Lowest level of a decomino with free and repulsive walls

· A B ·
C D E F
G H I ·
J · · ·

In the union of these 10 unit squares, a particle has the energy ∫|∇ψ|² + ∮αψ², so that ∂ψ/∂n + αψ = 0 on the boundary. Here α = 5 along the bottom of HI; and α = 0 (free, or Neumann) on every other wall. Bound the lowest eigenvalue λ, in the continuum. Also bound s = ∫ψ² over the wall with α = 5, for the normalized ground state.

Bounds are rounded outwards (lower ones down, upper ones up). Gaps and the bounds on s come from the printed numbers.

A constant ψ gives λ ≤ (5×2)/10 = 1. Along a straight run of squares, the energy per unit probability is at least the lowest level of an interval with the same length and end coefficients.

direction | runs | length | α at the ends | level ≥
along x | AB | 2 | 0, 0 | 0
along x | CDEF | 4 | 0, 0 | 0
along x | GHI | 3 | 0, 0 | 0
along x | J | 1 | 0, 0 | 0
along y | ADH, BEI | 3 | 0, 5 | 0.241
along y | CGJ | 3 | 0, 0 | 0
along y | F | 1 | 0, 0 | 0

No square's two runs are cheaper than C's, so slicing gives only λ ≥ 0.

From above, try a piecewise bilinear ψ with these corner values:

 · 20 20 20  ·
15 17 18 18 18
13 12 12 14 18
10  5  2  2  ·
 8  9  ·  ·  ·

Summed over A to J, ∫|∇ψ|² = (40 + 24 + 84 + 184 + 160 + 64 + 220 + 456 + 736 + 66)/6 = 339 and ∫ψ² = (12676 + 13008 + 7350 + 7924 + 8728 + 10432 + 3706 + 2388 + 2392 + 2328)/36 = 5911/3. The integral of ψ² is 17 where α = 5. So λ ≤ 1272/5911 ≤ 0.2152.

Hersch's method gives each shared edge its own number p, and adds p∫ψ² over that edge to the energy on one side and −p∫ψ² on the other, which changes nothing in total. Each square then separates into intervals with these Robin coefficients at their ends (α at walls), and λ is at least the lowest square's level. The table gives each interval's two coefficients and its ground state, with rounded constants and coordinates measured within the square, and adds up the exact levels, each rounded down.

square | x ends: ground state | y ends: ground state | level ≥
A | (0, −0.02): cosh(0.142x) | (0.2, 0): cos(0.433(1−y)) | −0.021 + 0.187 = 0.166
B | (0.02, 0): cos(0.141(1−x)) | (0.15, 0): cos(0.378(1−y)) | 0.019 + 0.142 = 0.161
C | (0, 0): 1 | (0.18, 0): cos(0.412(1−y)) | 0.169
D | (0, 0.05): cos(0.222x) | (0.4, −0.2): cos(0.335y − 0.87) | 0.049 + 0.112 = 0.161
E | (−0.05, −0.18): cosh(0.489x − 0.10) | (0.75, −0.15): cos(0.636y − 0.87) | −0.240 + 0.404 = 0.164
F | (0.18, 0): cos(0.412(1−x)) | (0, 0): 1 | 0.169
G | (0, 0.66): cos(0.733x) | (−0.18, −0.18): cosh(0.609y − 0.30) | 0.537 − 0.372 = 0.165
H | (−0.66, 0.04): cosh(0.897(1−x) + 0.045) | (5, −0.4): sin(0.992y + 0.20) | −0.805 + 0.983 = 0.178
I | (−0.04, 0): cosh(0.201(1−x)) | (5, −0.75): sin(0.453y + 0.090) | −0.041 + 0.205 = 0.164
J | (0, 0): 1 | (0, 0.18): cos(0.412y) | 0.169

Hence λ ≥ 0.161, set by B and D. Subdividing tightens this. Each row below uses the optimal p on its grid for the lower bound, and Rayleigh–Ritz with piecewise biquadratic functions for the upper one. Graded parts grow as 1:3:5:… from both ends.

parts per side | numbers p | functions | lower | upper | gap/upper | time
1 | 12 | 57 | 0.166 | 0.196 | 15% | 10 ms
2 equal | 64 | 193 | 0.178 | 0.192 | 7.3% | 20 ms
4 graded | 288 | 705 | 0.1859 | 0.1896 | 2.0% | 40 ms
8 graded | 1216 | 2689 | 0.18825 | 0.18920 | 0.50% | 0.1 s
16 graded | 4992 | 10497 | 0.18889 | 0.18914 | 0.13% | 0.6 s

If α = 5 is changed to β, the old ground state shows that the new level is at most 0.18914 + (β − 5)s.

β | lower | upper | hence
2.5 | 0.15874 | 0.15901 | s ≤ 0.0122
4.5 | 0.18480 | 0.18521 | s ≤ 0.00868
5.5 | 0.19205 | 0.19251 | s ≥ 0.00582
7.5 | 0.20163 | 0.20217 | s ≥ 0.00499

The best biquadratic trial state has s = 0.00725.